The three lowest ³Pᵉ levels of O⁶⁺, with all forces screened at κ = 0.015

Two electrons move in continuous space around a fixed nucleus of charge 8. In atomic units,
H = p₁²/2 + p₂²/2 − 8exp(−0.015r₁)/r₁ − 8exp(−0.015r₂)/r₂ + exp(−0.015r₁₂)/r₁₂.
The ³Pᵉ sector has L = 1, even parity and antisymmetry in the positions of 1 and 2. It has no s orbitals, so its continuum starts at E∞, the screened 2p energy of O⁷⁺. Enclose its lowest levels E₁ ≤ E₂ ≤ E₃, relative to the binding energies Bₖ = E∞ − Eₖ, taking the bound on E₄ from a homotopy.

Bounds and the final ranges are rounded outwards (lower ends down, upper ends up), but Ritz values along the path to the nearest. Gaps, shortfalls and margins come from the printed numbers, unless stated otherwise.

The start. Dropping exp(−0.015r₁₂)/r₁₂ leaves H(0), two electrons in −8exp(−0.015r)/r. Counting nodes in interval arithmetic gives −7.880560410 ≤ E∞ ≤ −7.880560409. Every other orbital with l ≥ 1 lies above −3.5, and twice that exceeds E∞, so below E∞ one electron stays in 2p. Screening raises a level by between 0 and 0.12:
orbital | Coulomb | screened ≥ | Coulomb + 0.12
2p | −8.0000 | −7.8806 | −7.8800
3p | −3.5556 | −3.4371 | −3.4356
4p | −2.0000 | −1.8827 | −1.8800
5p | −1.2800 | −1.1641 | −1.1600
6p | −0.8889 | −0.7748 | −0.7689
7p | −0.6531 | −0.5409 | −0.5331
8p | −0.5000 | −0.3902 | −0.3800
9p | −0.3951 | −0.2877 | −0.2751
Adding E∞, the lowest ³Pᵉ levels of H(0) are at least −15.762 (2p²), −11.318 (2p3p), −9.764 (2p4p), −9.045 (2p5p), −8.656 (2p6p), −8.422 (2p7p), −8.271 (2p8p) and −8.169 (2p9p).

The homotopy. H(t) = H(0) + t exp(−0.015r₁₂)/r₁₂ increases with t, so a lower bound on a level holds for all later t. Each step picks a t at which level j is still under the known bound ρ on level j + 1, and bounds level j by Temple's inequality, Eⱼ ≥ ⟨H⟩ − σ²/(ρ − ⟨H⟩), for a function of 105 terms with variance σ². It starts from H(0)'s level 5, and rounds each bound down:
t | known | ⟨H(t)⟩ | σ² | new
1 | E₅ ≥ −8.656 | −8.7815 | 1.36e-5 | E₄ ≥ −8.782
So the index falls from 5 to 4, and that level's Ritz value at t = 1 is −8.782.

The lowest Ritz values along the path, in the homotopy's space of 105 terms:
t | E₁ | E₂ | E₃ | E₄
0 | −15.761 | −11.318 | −9.763 | −9.045
0.25 | −15.439 | −11.131 | −9.656 | −8.976
0.5 | −15.122 | −10.949 | −9.552 | −8.909
0.75 | −14.810 | −10.771 | −9.451 | −8.845
1 | −14.503 | −10.598 | −9.352 | −8.782

Temple and Lehmann. Take the bound on E₄ as ρ = −8.782. No level lies between E₃ and ρ, so (H − E₃)(H + 8.782) ≥ 0. Any ψ with ⟨H⟩ < −8.782 and variance σ² then gives E₃ ≥ ⟨H⟩ − σ²/(−8.782 − ⟨H⟩). Temple's bound uses the third Rayleigh–Ritz function, and Lehmann's the function that maximizes the right-hand side, among
ψ = AP(Ω) exp(−4r₁ − 2.3r₂) + AP(Ω − 2) exp(−6r₁ − 6r₂) − (1 ↔ 2),
where wⱼ = xⱼ + iyⱼ, A = w₁z₂ − z₁w₂, and each P(n) is any polynomial of degree n in r₁, r₂, r₁₂ (absent for n < 0). The table gives the Ritz upper bound, that function's variance, the two lower bounds, and the gap from Lehmann to Ritz.
Ω | terms | Ritz | σ² | Temple | Lehmann | gap/B₃ | seconds
1 | 4 | −5.3 | 26.3 | – | – | – | 0.03
2 | 11 | −9.132 | 1.66 | −13.9 | −10.7 | 1.1 | 0.07
3 | 23 | −9.337 | 0.155 | −9.62 | −9.373 | 0.024 | 0.1
4 | 42 | −9.3513 | 0.0141 | −9.377 | −9.3531 | 0.0012 | 0.2
5 | 69 | −9.352187 | 6.13e-4 | −9.3533 | −9.352260 | 5.0e-5 | 0.5
6 | 106 | −9.3522129 | 2.50e-5 | −9.352257 | −9.3522179 | 3.4e-6 | 1
7 | 154 | −9.35221365 | 8.91e-7 | −9.3522153 | −9.35221418 | 3.6e-7 | 2
Up to Ω = 1 the Ritz value exceeds −8.782, so no lower bound is given. At Ω = 3, by the unrounded values, Lehmann gives up about 0.014 in ⟨H⟩ to cut σ² from 0.155 to 0.0270. Interval arithmetic certifies −9.35221418 ≤ E₃ ≤ −9.35221365, and the upper bound gives the scale B₃ ≈ 1.472.

A certificate of 10 terms:
ψ = (1 − 1.8r₂ + 0.854r₂² − 0.0184r₂r₁₂ − 0.423r₂³ + 0.167r₂⁴) A exp(−4r₁ − 2.3r₂) + (−0.134 − 1.1r₂ − 0.267r₁r₂ + 1.33r₂r₁₂) A exp(−6r₁ − 6r₂) − (1 ↔ 2)
has ⟨H⟩ ≈ −9.3476 and σ² ≈ 0.0111. Subtracting 0.0111/0.5656 gives E₃ ≥ −9.368, which is 0.011 B₃ short of the upper bound. Refitting without each term in turn, with unrounded coefficients, multiplies the shortfall by 4.5, 2.9, 1.5, 1.3, 1.5, 4.4, 1.1, 1.2, 1.0, 2.9.

What mattered for E₃. With the space at Ω = 6 restricted in one way at a time, the unrounded bounds lie this far from the unrounded Ritz value at Ω = 7, in units of B₃:
restriction | terms | Ritz above | Lehmann below
full space | 106 | 4.8e-7 | 2.8e-6
without exp(−6r₁ − 6r₂) | 84 | 3.8e-6 | 7.6e-5
no r₁₂ in P | 37 | 8.2e-4 | 0.013
even powers of r₁₂ in P | 64 | 2.7e-5 | 0.0040
P linear in r₁₂ | 64 | 7.3e-6 | 6.4e-4
P quadratic in r₁₂ | 83 | 6.2e-7 | 2.6e-5

Level 2. The lower bound on E₃, rounded down, now serves as ρ = −9.36, with
ψ = AP(Ω) exp(−4r₁ − 3r₂) + AP(Ω − 2) exp(−6r₁ − 6r₂) − (1 ↔ 2).
Ω | terms | Ritz | σ² | Temple | Lehmann | gap/B₂ | seconds
1 | 4 | −10.3 | 1.27 | −11.7 | −11.6 | 0.48 | 0.03
2 | 11 | −10.5905 | 0.1114 | −10.682 | −10.610 | 0.0072 | 0.09
3 | 23 | −10.59799 | 0.00582 | −10.6027 | −10.59897 | 3.6e-4 | 0.2
4 | 42 | −10.598263 | 2.20e-4 | −10.59845 | −10.598360 | 3.6e-5 | 0.3
5 | 69 | −10.598268 | 2.18e-5 | −10.598286 | −10.598281 | 4.8e-6 | 0.5
6 | 106 | −10.59826844 | 2.35e-6 | −10.5982704 | −10.5982699 | 5.4e-7 | 1
At Ω = 2, by the unrounded values, Lehmann gives up about 0.0097 in ⟨H⟩ to cut σ² from 0.1114 to 0.0349. So −10.5982699 ≤ E₂ ≤ −10.59826844, and the upper bound gives the scale B₂ ≈ 2.718.

A certificate of 9 terms:
ψ = (1 − 0.807r₁ + 0.162r₁₂ − 0.958r₂² + 0.585r₁r₂ − 0.135r₁² − 0.183r₂r₁₂ − 0.0785r₂⁴ − 0.0335r₁r₂²r₁₂) A exp(−4r₁ − 3r₂) − (1 ↔ 2)
has ⟨H⟩ ≈ −10.59773 and σ² ≈ 0.00534. Subtracting 0.00534/1.23773 gives E₂ ≥ −10.6021, which is 0.0014 B₂ short of the upper bound. Refitted without each term in turn, the shortfall grows by factors of 120, 23, 10, 24, 8.7, 1.6, 5.6, 3.2, 2.2.

Where the slack in E₂ is. By quadrature, each range of the larger distance holds these shares of the Ritz function's probability and variance:
max(r₁, r₂) | probability at Ω = 5 | σ² at Ω = 2 | σ² at Ω = 5
below 0.2 | < 0.1% | 9.5% | 3.2%
0.2 to 0.7 | 11.7% | 51.6% | 48.4%
0.7 to 2 | 56.4% | 26.9% | 43.7%
2 to 5 | 31.9% | 12.0% | 4.5%
above 5 | < 0.1% | < 0.1% | 0.2%

Level 1. The lower bound on E₂, rounded down, now serves as ρ = −10.6, with
ψ = AP(Ω) exp(−4r₁ − 4r₂) + AP(Ω − 2) exp(−8.8r₁ − 8.8r₂) − (1 ↔ 2).
Ω | terms | Ritz | σ² | Temple | Lehmann | gap/B₁ | seconds
0 | 1 | −14.46 | 0.411 | −14.57 | −14.57 | 0.017 | 0.01
1 | 3 | −14.5005 | 0.0483 | −14.513 | −14.5083 | 0.0012 | 0.03
2 | 8 | −14.50267 | 0.00358 | −14.50359 | −14.50344 | 1.2e-4 | 0.09
3 | 16 | −14.5027279 | 7.14e-4 | −14.50292 | −14.50287 | 2.1e-5 | 0.2
5 | 47 | −14.5027387 | 2.40e-5 | −14.5027449 | −14.5027427 | 6.0e-7 | 0.5
So −14.5027427 ≤ E₁ ≤ −14.5027387, and the upper bound gives the scale B₁ ≈ 6.622.

A certificate of 8 terms:
ψ = (1 + 0.184r₁₂ + 0.254r₂² − 0.131r₁r₂ + 0.228r₂r₁₂ − 0.116r₁₂² − 0.13r₂²r₁₂ + 0.0283r₁₂³) A exp(−4r₁ − 4r₂) − (1 ↔ 2)
has ⟨H⟩ ≈ −14.502243 and σ² ≈ 0.00314. Subtracting 0.00314/3.902243 gives E₁ ≥ −14.50305, which is 4.7e-5 B₁ short of the upper bound. Refitted without each term in turn, the shortfall grows by factors of 1100, 18, 12, 6.1, 3.9, 5.4, 2.5, 2.4.

Uncertified moments of three trial functions for E₁, where a cusp is the mean logarithmic slope of ψ/A at contact:
function | Ritz, Ω = 2 | Lehmann, Ω = 2 | Ritz, Ω = 5
⟨r₁⟩ = ⟨r₂⟩ | 0.6556 | 0.6564 | 0.6555
⟨r₁₂⟩ | 0.9575 | 0.9584 | 0.9575
⟨1/r₁₂⟩ | 1.234 | 1.233 | 1.234
cusp in r₁ (Kato's value: −4) | −4.002 | −4.007 | −3.991
cusp in r₁₂ (Kato's value: 0.25) | 0.193 | 0.209 | 0.247

What the starting level buys:
start at t = 0 | steps in t | E₄ ≥ | margin over E₃'s upper bound, in B₃
E₄ ≥ −9.045 | none | −9.045 | 0.21
E₅ ≥ −8.656 | 1 | −8.782 | 0.39
E₆ ≥ −8.422 | 1, 1 | −8.782 | 0.39
E₇ ≥ −8.271 | 1, 1, 1 | −8.782 | 0.39
E₈ ≥ −8.169 | 1, 1, 1, 1 | −8.782 | 0.39

What follows. One unit of energy is about 27.211 eV, and the approximate values come from the lower ends. The last 2 columns show how far each lower bound falls short of the best upper one, divided by that level's scale.
k | Bₖ | ≈ Bₖ in eV | H(0) | Lehmann
1 | 6.6221782 to 6.6221823 | 180 | 0.19 | 6.0e-7
2 | 2.71770803 to 2.71770950 | 74.0 | 0.26 | 5.4e-7
3 | 1.47165324 to 1.47165378 | 40.0 | 0.28 | 3.6e-7
The fourth ³Pᵉ level is bound by at most 0.91.